The equation of state of the two-orbital Kanamori model on the comb

Spin-½ electrons move on an infinite one-dimensional lattice with sites A and B in each cell. Each site i also has a second orbital, labelled i′. Each cell's bonds, with the far end's cell offset in brackets, are of two types:
  α (backbone): A–A(1), with t = 1, t′ = 1
  β (teeth): A–B, with t = 0.5, t′ = 0.5
Coordination numbers are 3 for A, and 1 for B.

  H = Σ_bonds [−t T_ij − t′ T_i′j′] + Σ_sites [U d_i + U₂ d_i′ + ε′ n_i′ + U′ n_i n_i′ − J_H(2 S_i·S_i′ + (1/2) n_i n_i′ − P_ii′)],

with T_ij = Σ_σ (c†_iσ c_jσ + h.c.), n_i = n_i↑ + n_i↓, d_i = n_i↑ n_i↓, S_i the spin at i and P_ij = c†_i↑ c†_i↓ c_j↓ c_j↑ + h.c. Here U = 4, U₂ = 4, ε′ = 2, U′ = 3.2 and J_H = 0.4. Let e(n) be the ground-state energy per site at n electrons per site. What do bounds on it prove about the chemical potential, the charge gap at n = 3/2 and phase separation?

Bounds are rounded outwards (lower ones down, upper ones up), and the lines' intercepts down. Percentages come from the printed numbers.

Lower bounds come from Anderson's argument. In a symmetry-averaged state equivalent terms have equal means, so one cell of H − μ Σ (n_i + n_i′) has the same mean as any cluster operator h with the same total coefficient for each type of term. That mean is at least the lowest level of h over all particle numbers, or the sum of these if several clusters share h. The coefficients are optimized on the sites A0 A1 (I) and A0 B0 (II), and then on A0 A1 B1 A2, there with T_ij and S_i·S_j allowed on further pairs, in 8 s a point. Sites are named by position, so B1 is site B of cell 1. Upper bounds are from matrix-product states of bond dimension up to 56. The gap between the two is given relative to the energy that the upper bound gains over uncorrelated sites, filled at random so as to minimize just the on-site terms.

At n = 3/2, with sites numbered from 1 as listed, the coefficients on two sites, at μ = 4.24, round to
  h on I = −T_12 − T_1′2′ + 0.34(P_11′ + P_22′)/2 − 0.67(S_1·S_1′ + S_2·S_2′)/2 + 3.59(d_1 + d_2)/2 + 3.86(d_1′ + d_2′)/2 + 3.05(n_1 n_1′ + n_2 n_2′)/2 − 2.49(n_1′ + n_2′)/2 − 3.78(n_1 + n_2)/2.
  h on II = −0.5 T_12 − 0.5 T_1′2′ + 0.06 P_11′ + 0.4 P_22′ − 0.13 S_1·S_1′ − 0.8 S_2·S_2′ + 0.41 d_1 + 0.14 d_1′ + 4 d_2 + 4 d_2′ − 0.05 n_1 n_1′ + 3 n_2 n_2′ + 0.25 n_1′ − 2.24 n_2′ − 0.46 n_1 − 4.24 n_2.
With 0, 1, 2, … electrons the lowest levels are about 0.00, −2.89, −5.08, −5.941, −5.941, −4.18, −1.62, 2.37, 7.11 on I; 0.00, −4.31, −5.380, −5.378, −5.374, −5.21, −4.73, −0.82, 6.97 on II. The proved minima give e ≥ [−5.9415 − 5.3800 + 4.24 × 3]/2 ≥ 0.699. A separate certificate, not shown, has less rounded coefficients, and its own minima over all particle numbers give 0.700.

The table's other lower bounds, including all those on 4 sites, come from separate certificates that are not shown. Unless stated otherwise, what follows uses the better lower bound in each row. Each certificate holds at every density, as a line of slope μ below e(n).
n | lower bound, 2 sites | lower bound, 4 sites | upper bound | uncorrelated sites | gap | the better bound's line
1/4 | −0.530 | −0.473 | −0.422 | 0 | 12% | −0.139 − 1.338n
1/2 | −0.773 | −0.650 | −0.537 | 0 | 21% | −0.697 + 0.093n
1 | −0.810 | −0.410 | −0.338 | 0 | 21% | −2.394 + 1.984n
3/2 | 0.700 | 1.221 | 1.392 | 1.980 | 29% | −4.733 + 3.969n
2 | 3.011 | 3.436 | 3.671 | 3.960 | 81% | −8.564 + 6n
5/2 | 6.700 | 7.221 | 7.393 | 7.980 | 29% | −12.857 + 8.031n
3 | 11.190 | 11.590 | 11.662 | 12.000 | 21% | −18.458 + 10.016n
13/4 | 14.086 | 14.389 | 14.480 | 15.000 | 18% | −24 + 11.812n
7/2 | 17.227 | 17.350 | 17.463 | 18.000 | 21% | −24.325 + 11.907n
Exactly, e(0) = 0 and e(4) = 24.

Since e is convex, its slopes on either side of n lie between those of any chords to a lower and a higher density. The best chords give:
  n = 1/4: μ ≥ (−0.473 − 0)/0.25 ≥ −1.90 and μ ≤ (−0.537 + 0.473)/0.25 ≤ −0.25
  n = 1/2: μ ≥ (−0.650 + 0.422)/0.25 ≥ −0.92 and μ ≤ (−0.338 + 0.650)/0.5 ≤ 0.63
  n = 1: μ ≥ (−0.410 + 0.537)/0.5 ≥ 0.25 and μ ≤ (1.392 + 0.410)/0.5 ≤ 3.61
  n = 3/2: μ ≥ (1.221 + 0.338)/0.5 ≥ 3.11 and μ ≤ (3.671 − 1.221)/0.5 ≤ 4.90
  n = 2: μ ≥ (3.436 − 1.392)/0.5 ≥ 4.08 and μ ≤ (7.393 − 3.436)/0.5 ≤ 7.92
  n = 5/2: μ ≥ (7.221 − 3.671)/0.5 ≥ 7.10 and μ ≤ (11.662 − 7.221)/0.5 ≤ 8.89
  n = 3: μ ≥ (11.590 − 7.393)/0.5 ≥ 8.39 and μ ≤ (14.480 − 11.590)/0.25 ≤ 11.56
  n = 13/4: μ ≥ (14.389 − 11.662)/0.25 ≥ 10.90 and μ ≤ (17.463 − 14.389)/0.25 ≤ 12.30
  n = 7/2: μ ≥ (17.350 − 14.480)/0.25 ≥ 11.48 and μ ≤ (24 − 17.350)/0.5 ≤ 13.30
The charge gap at n = 3/2, the jump of the slope, is at most 4.90 − 3.11 = 1.79. Chords cannot show that it is positive.

If two densities coexist, e is linear between them. That rules out these pairs, and any that enclose them:
  0 and 1/2: mixed with weights 1/2 and 1/2, they have energy at least −0.325, but e(1/4) ≤ −0.422;
  1/4 and 1: mixed with weights 2/3 and 1/3, they have energy at least −0.452, but e(1/2) ≤ −0.537;
  1/2 and 3/2: mixed with weights 1/2 and 1/2, they have energy at least 0.285, but e(1) ≤ −0.338;
  1 and 2: mixed with weights 1/2 and 1/2, they have energy at least 1.513, but e(3/2) ≤ 1.392;
  3/2 and 5/2: mixed with weights 1/2 and 1/2, they have energy at least 4.221, but e(2) ≤ 3.671;
  2 and 3: mixed with weights 1/2 and 1/2, they have energy at least 7.513, but e(5/2) ≤ 7.393;
  5/2 and 13/4: mixed with weights 1/3 and 2/3, they have energy at least 11.999, but e(3) ≤ 11.662;
  13/4 and 4: mixed with weights 2/3 and 1/3, they have energy at least 17.592, but e(7/2) ≤ 17.463.

At a given μ the density minimizes e − μn. A line a + sn and a trial value Φ of e − μn then require a + (s − μ)n ≤ Φ.
  At μ = 1.5 the state with n = 1 reaches −1.838, so n ≥ (−1.838 + 0.697)/(0.093 − 1.5) ≥ 0.81 and n ≤ (−1.838 + 2.394)/(1.984 − 1.5) ≤ 1.15.
  At μ = 4 the state with n = 3/2 reaches −4.608, so n ≥ (−4.608 + 2.394)/(1.984 − 4) ≥ 1.09 and n ≤ (−4.608 + 8.564)/(6 − 4) ≤ 1.98.
  At μ = 6.5 the state with n = 2 reaches −9.329, so n ≥ (−9.329 + 4.733)/(3.969 − 6.5) ≥ 1.81 and n ≤ (−9.329 + 12.857)/(8.031 − 6.5) ≤ 2.31.
  At μ = 9.5 the state with n = 3 reaches −16.838, so n ≥ (−16.838 + 12.857)/(8.031 − 9.5) ≥ 2.71 and n ≤ (−16.838 + 24.000)/(11.812 − 9.5) ≤ 3.10.